A one-dimensional atom A₂BC with contact forces

The real line holds two bosons A of mass 9 and charge −1, one particle B of mass 2 and charge −1 and a fixed centre C of charge 4. H = Σpᵢ²/2mᵢ + Σgᵢⱼδ(xᵢ − xⱼ) over six pairs (ħ = 1), with the charges' products g(AA) = 1, g(AB) = 1, g(AC) = −4 and g(BC) = −4. Is A₂BC stable, and where is the bottom E of its spectrum?

Decimal bounds, including those on the margin of stability, are rounded outwards (lower ones down, upper ones up). Percentages come from the printed bounds.

A pair of reduced mass μ has the cusp exp(−κ|x|), with κ = −μg: κ(AA) = −1 × 9/2 = −9/2, κ(AB) = −1 × 18/11 = −18/11, κ(AC) = 4 × 9 = 36 and κ(BC) = 4 × 2 = 8. So AC is bound at −½ × 36 × 4 = −72 and BC is bound at −½ × 8 × 4 = −16.

Share each particle's kinetic energy equally among its attractive pairs (one for A, one for B), which then have reduced masses μ(AC) = 9 and μ(BC) = 2. Dropping the AA and AB repulsion leaves E ≥ −Σμg²/2 = −160.

Barta: E is at least the least Hψ/ψ of any positive ψ. The product ψ of the six cusps cancels every δ, and decays in each gap at the rate a = Σκ of the pairs spanning it. With vᵢ = −∂ᵢ ln ψ/mᵢ, the six orderings up to reflection have
ordering | a | v | Hψ/ψ = −Σ½mv² | probability
AABC | 657/22, 756/11, 80 | −73/22, −95/22, −62/11, 0 | −47961/968 − 81225/968 − 3844/121 = −79969/484 | 0.0150
AACB | 657/22, 756/11, 52/11 | −73/22, −95/22, 0, 26/11 | −47961/968 − 81225/968 − 676/121 = −67297/484 | 0.2534
ABAC | 657/22, 833/22, 80 | −73/22, −4, −103/22, 0 | −47961/968 − 16 − 95481/968 = −79465/484 | 0.0272
ABCA | 657/22, 833/22, 657/22 | −73/22, −4, 0, 73/22 | −47961/968 − 16 − 47961/968 = −55705/484 | 0.0728
ACAB | 657/22, 833/22, 52/11 | −73/22, 0, 81/22, 26/11 | −47961/968 − 59049/968 − 676/121 = −56209/484 | 0.4599
BAAC | 52/11, 833/22, 80 | −26/11, −81/22, −103/22, 0 | −676/121 − 59049/968 − 95481/968 = −79969/484 | 0.1717
The least value, in AABC and BAAC, proves E ≥ −79969/484 ≥ −165.2253. The probabilities go as 1/Πa, and averaging with their unrounded values gives E ≤ −132.3332.

The v need not be a gradient. Squaring ∂ᵢ + mᵢvᵢ proves E ≥ −max Σ½mv² whenever the separation speeds of two neighbours, before and after their exchange, add up to at least −2g: −2 for AA, −2 for AB, 8 for AC and 8 for BC. The centre C keeps v = 0. The optimum rounds to this, with v reversed and negated in mirror images.
ordering | v | Σ½mv²
AABC | −2.85, −3.85, −5.44, 0 | 132.8461
AACB | −3.22, −4.22, 0, 2.56 | 133.3492
ABAC | −2.96, −3.79, −4.2, 0 | 133.1713
ABCA | −3.41, −4, 0, 3.8 | 133.30645
ACAB | −3.75, 0, 3.78, 2.37 | 133.19595
BAAC | −2.08, −3.25, −4.25, 0 | 133.1389
In ACAB, for instance, AC has 3.75 + 4.25 = 8 with CAAB, CA has 3.78 + 4.22 = 8 with AACB and AB has −1.41 − 0.59 = −2 with ACBA. Hence E ≥ −133.3492.

For an upper bound, let the rate in a gap depend freely on the two groups that it separates: a = 31.2 for A–ABC, 4.8 for B–A₂C, 77.3 for C–A₂B, 68.4 for A₂–BC and 38.3 for AB–AC.
ordering | probability | v | Σ½mv² | contacts Σga
AABC | 0.0157 | −52/15, −62/15, −4.45, 0 | 150.8 | 31.2 + 68.4 − 309.2 = −209.6
AACB | 0.2529 | −52/15, −62/15, 0, 2.4 | 136.7 | 31.2 − 273.6 − 19.2 = −261.6
ABAC | 0.0280 | −52/15, −3.55, −13/3, 0 | 151.2 | 31.2 + 38.3 − 309.2 = −239.7
ABCA | 0.0695 | −52/15, −3.55, 0, 52/15 | 120.8 | 31.2 − 153.2 − 124.8 = −246.8
ACAB | 0.4516 | −52/15, 0, 67/18, 2.4 | 122.2 | −124.8 − 153.2 + 4.8 = −273.2
BAAC | 0.1823 | −2.4, −67/18, −13/3, 0 | 152.6 | 4.8 + 38.3 − 309.2 = −266.1
The unrounded entries give E ≤ −132.6299, and sums of 3, 8 and 24 such functions, with identical particles told apart and then symmetrized, give −132.6825, −132.8271 and −132.8797 (0.76 s).

Against E ≤ −132.8797, relative gaps are 20% for shared kinetic energy, 24% for Barta and 0.26% for the unrounded v, whose bound is −133.2230 (10 ms). Dropping the AA repulsion lowers that to −149.396. Dropping the AB repulsion lowers that to −143.667. Uncertified, the optimum's multipliers (and the trial state) give probability 0.431 (0.445) to ACAB, 0.250 (0.249) to AACB and 0.203 (0.193) to BAAC, the trial state's three likeliest orderings, while ⟨δ⟩ is 14.48 (15.04) for AA, 3.97 (4.04) for AB, 33.54 (33.57) for AC and 5.14 (5.10) for BC.

The same bound on the fragments gives thresholds of at least −127.6901 for B + A₂C, at least −82.1507 for A + ABC, −72 for AB + AC, −16 for A₂ + BC and 0 for C + A₂B. So A₂BC is stable, by at least 5.1896, or about 3.9% of |E|.